A moment bootstrap for the Hubbard model with exchange on the square-octagon lattice at n = 1

Spin-½ electrons move on an infinite two-dimensional lattice with sites A, B, C and D in each cell. Each cell's bonds, with the far end's cell offset in brackets, are of two types:
  α (in squares): A–B, A–D, B–C, C–D
  β (between squares): A–C(1,0), B–D(0,1)
Each site has three bonds.

  H = Σ_bonds [−t T_ij + J S_i·S_j] + Σ_sites (U/2) q_i²,

with T_ij = Σ_σ (c†_iσ c_jσ + h.c.), q_i = n_i − 1 and S_i the spin at i. Here t = 1, J = 2 and U = 1. There is n = 1 electron per site, and e is the ground-state energy per site. Which families of operators raise the lower bound on e most?

Bounds on e are rounded outwards (lower ones down, upper ones up). Gaps and percentages come from the rounded bounds.

For any operators O_a, the matrix ⟨O_a† O_b⟩ is positive semidefinite. The expectation values (moments) of a ground state averaged over the symmetries of H, particle–hole included, obey this. So the least energy of all symmetric moments that do, and that have the given density, is a lower bound, which a sum of squares certifies. Sites are named by position, so B10 is site B of cell (1,0). The equation of motion
  [c↑(A00), H] = (n↓(A00) − ½) c↑(A00) − [c↑(B00) + c↑(D00) + c↑(C10)] + ([S(B00) + S(D00) + S(C10)]·σ c(A00))↑
suggests which O to try, with σ the Pauli matrices.

Positive density matrices on single bonds, kept throughout, give e ≥ −4.1751. At that optimum the amplitudes g = ⟨c†_i↑ c_j↑⟩ around a site have Σg² = 3 × 0.4546² ≈ 0.620, above Pauli's limit ⟨n↑⟩(1 − ⟨n↑⟩) = 0.500 × 0.500 ≈ 0.250. Operators are taken from windows: those of radius 0 to 2, counted in bonds, around the sites A00 B00 C00 D00 D01 hold 5, 10 and 19 sites. Taking as O every c_i and c†_i in the largest window gives −3.5422. That optimum has Σg² = 3 × 0.245² ≈ 0.180. The site is empty, spin up, spin down or doubly occupied with probabilities 0.032, 0.468, 0.468 and 0.032, for which Cauchy–Schwarz allows 0.468(√0.032 + √0.032)² ≈ 0.060, so no state has these moments. Adding b_iσ = (2n_i,−σ − 1)c_iσ gives −2.9973. With windows of radius 0, 1 and 2 this bound is −3.0696, −3.0123 and −2.9973.

Upper bounds come from trial states. Uncorrelated sites, filled at random so as to minimize just the on-site terms, have energy 0. A Hartree–Fock state in a doubled cell (local spins up to 0.29, hardly any net spin) gives e ≤ −1.5824. Separate strips holding 11/12 of the bonds, in matrix-product states of bond dimension 120, give e ≤ −1.7095. A gap is the distance from a lower bound to −1.7095, relative to the energy 1.7095 gained over the uncorrelated sites.

Each round now tries every remaining family and keeps the best. One-site operators fill the window of radius 2, and the others that of radius 1, which has 10 bonds. Here a pair i, j is a bond; a triple i, j, k is any three connected sites; l is two bonds from i. Adjoints and all spin components are included. The 4-site ρ is the density matrix of the sites A00 B00 C00 D01. A ground state also has ⟨[H, O]⟩ = 0, which is tried for number-conserving O of low degree whose equation needs no new moments. Trials above a size limit were skipped. Each entry is the rise of the rounded lower bound, in percent of the distance 1.2878 from −2.9973 to the upper bound, and 0 stands for anything under 0.05.
family | new moments at first | round 1 | round 2 | round 3 | round 4
{n_i, n_i², S_i, c†_i c_j} | 150 | 42.5 | 0 | 0 | 0
{c_i c_i, c_i c_j} | 50 | 0 | 0 | 0 | 0
q_i c_j | 82 | 4.3 | 0.3 | 0.2 | 0.3
S_i c_j | 102 | 76.7 | kept | kept | kept
c†_i c_j c_j | 81 | 0.8 | 0.2 | 0.2 | 0.3
{c†_i b_j, b†_i b_j} | 209 | 0 | 0 | 0 | 0
S_i b_j | 102 | 66.1 | 2.1 | 0.7 | not tried
c†_i c_j c_k | 661 | 19.3 | 2.0 | 0.9 | kept
c_i c_l | 50 | 0 | 0 | 0 | 0
q_i c_l | 123 | 0.3 | 0.2 | 0.1 | 0.2
4-site ρ | 256 | 74.7 | 3.3 | kept | kept
⟨[H, O]⟩ = 0 | 0 | no equations | 0 | 0 | 0.1
Most of what 4-site ρ offered in round 1 is also supplied by S_i c_j. Most of what S_i b_j offered in round 1 is also supplied by S_i c_j.

In the ladder each row adds to those above it. The last columns are some uncertified means at one optimum. Sums and limits use their unrounded values.
added | moments | largest matrix | seconds for this solve alone | lower bound | gap | q_i² | T_ij on α | S_i·S_j on α | T_ij on β | S_i·S_j on β | Σg² | its Cauchy–Schwarz limit
bonds only | 13 | 4 | <0.1 | −4.1751 | 144% | 0.292 | 1.818 | −0.531 | 1.818 | −0.531 | 0.620 | 0.207
c_i | 25 | 19 | <0.1 | −3.5422 | 107% | 0.064 | 0.979 | −0.702 | 0.979 | −0.702 | 0.180 | 0.060
b_i | 55 | 38 | <0.1 | −2.9973 | 75% | 0.150 | 0.733 | −0.638 | 0.851 | −0.638 | 0.112 | 0.127
S_i c_j | 157 | 58 | 0.1 | −2.0092 | 18% | 0.198 | 0.729 | −0.316 | 0.852 | −0.322 | 0.112 | 0.159
4-site ρ | 403 | 58 | 0.5 | −1.9670 | 15% | 0.202 | 0.725 | −0.288 | 0.906 | −0.315 | 0.117 | 0.161
c†_i c_j c_k | 1223 | 148 | 4 | −1.9558 | 14% | 0.199 | 0.714 | −0.287 | 0.897 | −0.320 | 0.114 | 0.159
c†_i c_j c_j | 1458 | 168 | 5 | −1.9517 | 14% | 0.197 | 0.713 | −0.289 | 0.882 | −0.319 | 0.112 | 0.158
A spin with three neighbours has Σ_j S_i·S_j ≥ −1.25. In the row 'b_i', a site holds a spin with probability 0.850, which allows −1.063, yet the sum is −1.913. The later rows respect this to 0.01.

From the bound −1.9517 after round 4, leaving out c_i costs 0.0707; S_i c_j costs 0.0569; 4-site ρ costs 0.0267; c†_i c_j c_k costs 0.0127; b_i costs 0.0104; c†_i c_j c_j costs 0.0041.

The gap 0.2422 of the best bound splits among the terms of H by the difference of their uncertified means:
term | coefficient per site | mean in the bound | in the best trial state | part of the gap
q_i² | 0.5 | 0.1973 | 0.1850 | −0.006
T_ij on α bonds | −1 | 0.7133 | 0.7774 | −0.064
S_i·S_j on α bonds | 2 | −0.2885 | −0.3273 | −0.078
T_ij on β bonds | −0.5 | 0.8824 | 0.4637 | 0.209
S_i·S_j on β bonds | 1 | −0.3188 | −0.1381 | 0.181

Result: −1.9517 ≤ e ≤ −1.7095, a gap of 14%. The best mean-field energy found, −1.5824, is too high by 0.1271 to 0.3693.